Testing second-order perturbation theory for a cosine potential between two walls

(a) A particle on 0 < θ < π, with ψ = 0 at both ends, has H = −d²/dθ² + V with V = −cos θ + (1/2) cos 3θ (ħ²/2m = 1). E₀ is its lowest energy. Let C be the energy through second order in P = V. First order is too high and the second-order term is negative, which suggests E₀ ≥ C. Prove or refute this.
(b) As in (a), with V = −cos θ + 3 cos 3θ.

Bounds are rounded outwards (lower ones down, upper ones up), energy variances are rounded up, and in the proof C is rounded towards E₀. Gaps and percentages come from the rounded numbers as printed.

(a) Writing ψ = f(θ) sin θ turns H into −∇² + V on f, where ∇²f = f″ + 2f′ cot θ, with weight sin²θ, and V gains the constant 1. With c = cos θ ∈ [−1, 1] and the constant 1 included, V = 2c³ − 5c/2 + 1.

Without P = 2c³ − 5c/2 the state is φ = 1, at energy 1. Averaging over the normalized measure, ⟨cⁿ⁺²⟩/⟨cⁿ⟩ = (n + 1)/(n + 4) and odd moments vanish, so ⟨c²⟩ = 1/4, ⟨c⁴⟩ = 1/8 and ⟨c⁶⟩ = 5/64. Then the first order is ⟨2c³ − 5c/2⟩ = 0. The correction gφ solves −∇²g = 5c/2 − 2c³, and matching powers gives g = 17c/30 − 2c³/15. The second order is
  ⟨gP⟩ = ⟨−4c⁶/15 + 22c⁴/15 − 17c²/12⟩ = −1/48 + 11/60 − 17/48 = −23/120
so C = 1 − 23/120 = 97/120 < 0.80834.

Let E₁ be the next level. Without V, level n is n(n + 2). Since
  V + 7/54 = 2c³ − 5c/2 + 61/54 = (c − 2/3)²(2c + 61/24) + c²/8 ≥ 0
min–max gives E₁ ≥ 3 − 7/54 = 155/54 > 11/4. If E₁ ≥ ρ, then (H − E₀)(H − ρ) ≥ 0, so a state of mean energy η < ρ and variance σ² gives Temple's bounds η − σ²/(ρ − η) ≤ E₀ ≤ η.

For f = 1 + 9c/16 + c²/16 − c³/8, (H − 1)f = −c⁶/4 + c⁵/8 + 23c⁴/16 − c³/32 − 29c²/32 − c/16 − 1/8. Averaging over the normalized measure, ⟨cⁿ⁺²⟩/⟨cⁿ⟩ = (n + 1)/(n + 4) and odd moments vanish, so ⟨c²⟩ = 1/4, ⟨c⁴⟩ = 1/8, ⟨c⁶⟩ = 5/64, ⟨c⁸⟩ = 7/128, ⟨c¹⁰⟩ = 21/512 and ⟨c¹²⟩ = 33/1024. Then
  ‖f‖² = ⟨c⁶/64 − c⁵/64 − 35c⁴/256 − 23c³/128 + 113c²/256 + 9c/8 + 1⟩ = 5/4096 − 35/2048 + 113/1024 + 1 = 4483/4096
  (f, (H − 1)f) = ⟨c⁹/32 − c⁸/32 − 5c⁷/16 − 11c⁶/128 + 535c⁵/512 + 351c⁴/256 − 271c³/512 − 243c²/256 − 17c/128 − 1/8⟩ = −7/4096 − 55/8192 + 351/2048 − 243/1024 − 1/8 = −1633/8192
  ‖(H − 1)f‖² = ⟨c¹²/16 − c¹¹/16 − 45c¹⁰/64 + 3c⁹/8 + 643c⁸/256 − 73c⁷/256 − 2619c⁶/1024 − 79c⁵/512 + 477c⁴/1024 + 31c³/256 + 59c²/256 + c/64 + 1/64⟩ = 33/16384 − 945/32768 + 4501/32768 − 13095/65536 + 477/8192 + 59/1024 + 1/64 = 2765/65536
so η = 1 + (−1633/8192)/(4483/4096) = 7333/8966 and σ² = (2765/65536)/(4483/4096) − (1633/8966)² < 0.00538. Thus E₀ ≥ 7333/8966 − 0.00538/(11/4 − 7333/8966) > 0.81508. That exceeds C, so the claim is true here.

So 0.81508 ≤ E₀ ≤ 0.81787, a gap of 0.15% of the zero-point energy (1.89). Numerically (uncertified) E₀ ≈ 0.817463. On the same scale the lower bound misses it by 0.13%, and the upper by 0.022%. C ≈ 0.808333 lies below the numerical E₀ by 0.48% of that scale.

(b) With c = cos θ ∈ [−1, 1] and the constant 1 included, V = 12c³ − 10c + 1.

Without P = 12c³ − 10c the state is φ = 1, at energy 1. Averaging over the normalized measure, ⟨cⁿ⁺²⟩/⟨cⁿ⟩ = (n + 1)/(n + 4) and odd moments vanish, so ⟨c²⟩ = 1/4, ⟨c⁴⟩ = 1/8 and ⟨c⁶⟩ = 5/64. Then the first order is ⟨12c³ − 10c⟩ = 0. The correction gφ solves −∇²g = 10c − 12c³, and matching powers gives g = 26c/15 − 4c³/5. The second order is
  ⟨gP⟩ = ⟨−48c⁶/5 + 144c⁴/5 − 52c²/3⟩ = −3/4 + 18/5 − 13/3 = −89/60
so C = 1 − 89/60 = −29/60 < −0.483.

For real W(θ), integrating ‖f′ + Wf‖² by parts gives H = A†A + U, with A = d/dθ + W and U = V + div W − W², where div W = W′ + 2W cot θ. As A†A ≥ 0, E₀ ≥ inf U, and a number lies under U if the difference can be written with no negative term. With W = (bc² + a) sin θ, U = b²c⁶ + (2ab − b²)c⁴ + (5b + 12)c³ + (a² − 2ab)c² + (3a − 2b − 10)c + 1 − a², and inf U is largest near a = 1.05 and b = −2.13. For W = (16/15 − 32c²/15) sin θ,
  div W = 112c/15 − 32c³/3 and W² = −1024c⁶/225 + 2048c⁴/225 − 256c²/45 + 256/225
  U = 1024c⁶/225 − 2048c⁴/225 + 4c³/3 + 256c²/45 − 38c/15 − 31/225
  U + 13/30 = (c − 1/4)²[(c − 7/8)²[(1024/225)(c + 9/8)² + 2668/6675] + (12/445)(c + 41/360)²] + (289/13500)(c + 13/68)² ≥ 0
so E₀ ≥ −13/30 > −0.434. That exceeds C, so the claim is true here.

Upper bound. The mean energy of any trial state is at least E₀. Take f = 1 + c, so that f′ = −sin θ. Averaging over the normalized measure, ⟨cⁿ⁺²⟩/⟨cⁿ⟩ = (n + 1)/(n + 4) and odd moments vanish, so ⟨c²⟩ = 1/4 and ⟨c⁴⟩ = 1/8. Then
  norm = ⟨c² + 2c + 1⟩ = 1/4 + 1 = 5/4
  kinetic = ⟨−c² + 1⟩ = −1/4 + 1 = 3/4
  potential = ⟨12c⁵ + 24c⁴ + 2c³ − 19c² − 8c + 1⟩ = 3 − 19/4 + 1 = −3/4
and E₀ ≤ (3/4 − 3/4)/(5/4) = 0.

So −0.434 ≤ E₀ ≤ 0.000, a gap of 13% of the zero-point energy (3.38). Numerically (uncertified) E₀ ≈ −0.1358. On the same scale the lower bound misses it by 8.8%, and the upper by 4.0%. C ≈ −0.4833 lies below the numerical E₀ by 10% of that scale.